Bose–Hubbard model on the Shastry–Sutherland lattice at fixed chemical potential: moment bootstrap

Each site of the infinite Shastry–Sutherland lattice (a square lattice with orthogonal diagonals in every second square) holds any number of bosons, n = b†b. A site has 4 square bonds and 1 diagonal bond.
H = −Σ_square (b_i†b_j + h.c.) − ½ Σ_diagonal (b_i†b_j + h.c.) + 5 Σ n_i(n_i − 1) − 3 Σ n_i.
Bound e, the lowest energy per site over all particle numbers.

Bounds and proved ranges are rounded outwards (lower ends down, upper ends up). Gaps come from the rounded bounds.

For a first lower bound, dropping (b_i − b_j)†(b_i − b_j) ≥ 0 from every bond leaves 5n(n − 1) − (15/2)n on each site. For n = 0, 1, 2, … this convex function starts 0, −15/2, −5, 15/2, so e ≥ −15/2.

Trial states give the upper bounds −4.517 from a mean-field product with ⟨n⟩ = 1.06 and |⟨b⟩| = 0.90; −4.575 from a product of clusters of 4 sites.

The bootstrap works with the moments of a large periodic lattice's ground state, which stays a ground state when averaged over the space group, complex conjugation and the global phase. Let 1 be a neighbour of site 0 across a square bond and 2 be a neighbour across a diagonal bond, and average over the choices. Then
e = −3⟨n⟩ + 5⟨b†²b²⟩ − 4⟨b₀†b₁⟩ − ½⟨b₀†b₂⟩.
Minimizing this under constraints that the ground state obeys gives a lower bound. For any operators O, the matrix ⟨O†O′⟩ is positive (positivity), and ⟨[H, O]⟩ = 0 (stationarity). As no O can lower the energy, the matrix G(O, O′) = ½⟨O†[H, O′] + O′†[H, O]⟩ is positive too (stability). For example,
G(b, b) = 3⟨n⟩ − 10⟨b†²b²⟩ + 4⟨b₀†b₁⟩ + ½⟨b₀†b₂⟩
G(b†, b†) = −3 + 17⟨n⟩ + 10⟨b†²b²⟩ − 4⟨b₀†b₁⟩ − ½⟨b₀†b₂⟩
G(n, n) = 4⟨b₀†b₁⟩ + ½⟨b₀†b₂⟩
G(b², b²) = −4⟨b†²b²⟩ − 20⟨b†³b³⟩ + 8⟨b₀†²b₀b₁⟩ + ⟨b₀†²b₀b₂⟩
G(b†b², b†b²) = −7⟨b†²b²⟩ − 27⟨b†³b³⟩ − 10⟨b†⁴b⁴⟩ + 8⟨b₀†²b₀b₁⟩ + ⟨b₀†²b₀b₂⟩ + 4⟨b₀†³b₀²b₁⟩ + ½⟨b₀†³b₀²b₂⟩
G(b†², b†²) = 8 + 136⟨n⟩ + 124⟨b†²b²⟩ + 20⟨b†³b³⟩ − 16⟨b₀†b₁⟩ − 2⟨b₀†b₂⟩ − 8⟨b₀†²b₀b₁⟩ − ⟨b₀†²b₀b₂⟩
G(b, b†b²) = −7⟨b†²b²⟩ − 10⟨b†³b³⟩ + 4⟨b₀†²b₀b₁⟩ + ½⟨b₀†²b₀b₂⟩

The first rung is positivity for the operators 1, b₀², b₀³, and b, b† and n on site 0 and its 5 neighbours. Later rungs add stationarity and stability, which grow with the moments in use, and these groups of operators with their adjoints (not counting any that the first rung has):
hops (10 operators): b_i†b_j, n_j on bonds at site 0
far (22 operators): b within two steps
cubics (52 operators): b_i, n_i b_i, n_i b_j, b_i†b_j² on the hops' bonds
pairs (21 operators): b_i², b_i b_j there
quartics (31 operators): b_i†²b_i², b_i†²b_i b_j, n_i n_j there
integers: ⟨O†(n₀ − m)(n₀ − m − 1)O′⟩ is positive, for m = 0…3 and O of degree 2 or less
Each dual certificate is checked in interval arithmetic. Its residual is controlled by a priori bounds ⟨b†ᵏbᵏ⟩ ≤ 1.8, 1.4, 0.91, 0.81, … for k = 1, 2, …, which follow from G(bᵏ, bᵏ) ≥ 0.

Each row keeps the earlier constraints. Where there was a choice, the first column shows the gap that each candidate would leave, and the best was taken. Gaps to −4.575 are relative to the size of the best trial state's hopping energy, which is 3.67.
gap if added | added | moments | largest matrix | e ≥ | gap | seconds (other candidates excluded)
– | first rung | 15 | 7 | −7.813 | 88% | 0.02
– | stationarity and stability | 30 | 7 | −7.813 | 88% | 0.03
hops 23%, far 88%, cubics 20%, pairs 88%, quartics 65%, integers 80% | cubics | 167 | 32 | −5.293 | 20% | 0.06
hops 13%, far 19%, pairs 18%, quartics 12%, integers 15% | quartics | 387 | 38 | −5.029 | 12% | 0.2
hops 9.6%, far 11%, pairs 12%, integers 12% | hops | 1339 | 48 | −4.926 | 9.6% | 3
far 7.5%, pairs 9.6%, integers 9.5% | far | 1782 | 48 | −4.850 | 7.5% | 8
pairs 7.5%, integers 7.4% | integers | 1782 | 48 | −4.848 | 7.4% | 7
– | pairs | 1782 | 48 | −4.845 | 7.4% | 8
The last rung has 205 stationarity equations. Its gap is 15% without stability, 10% without hops, 10% without cubics, 9.7% without quartics, 9.4% without far, 7.5% without integers and still 7.4% without pairs or without stationarity.

Some optimal moments of the first and last rungs follow. They are uncertified, and quantities at an optimum use their unrounded values. Extremizing a moment on the last rung, with the energy held below the best trial state's, proves a range for it. A dash marks a first-rung moment that isn't in e, or a range that wasn't calculated.
moment | first rung | last rung | proved range
⟨n⟩ | 1.25 | 1.08 | 0.96 to 1.18
⟨b†²b²⟩ | 0.31 | 0.43 | 0.25 to 0.57
⟨b₀†b₁⟩ | 1.25 | 0.84 | 0.63 to 0.93
⟨b₀†b₂⟩ | 1.250 | 0.820 | –
⟨n₀n₁⟩ | – | 1.098 | –
⟨b†³b³⟩ | – | 0.063 | –
At the last optimum, G(b, b†b²)² ≤ G(b, b) G(b†b², b†b²) reads 0.961² ≤ 2.68 × 1.27. The bounds leave open whether the density is exactly 1. In all, −4.845 ≤ e ≤ −4.575. Fitted to the last rung's moments, the operator A ≈ b₀ + 1.26n₀b₀ − 0.37 Σ_square b_j − 0.18 Σ_diagonal b_j + 0.045n₀ Σ_square b_j + 0.025n₀ Σ_diagonal b_j − 0.13 Σ_square n_j b_j − 0.079 Σ_diagonal n_j b_j has ⟨A†A⟩ = 0.0017 before rounding, against 1.1 for its first term alone, so its square is a nearly tight constraint.

With stationarity, stability, cubics, quartics and hops added, at other chemical potentials:
coefficient of Σ n | e ≥ | trial state's e | ⟨n⟩
2 | −0.80 | −0.62 | 0.33 to 0.66
−1/2 | −2.55 | −2.23 | 0.64 to 0.98
−11/2 | −7.95 | −7.55 | 1.14 to 1.50
−8 | −11.63 | −11.18 | 1.40 to 1.76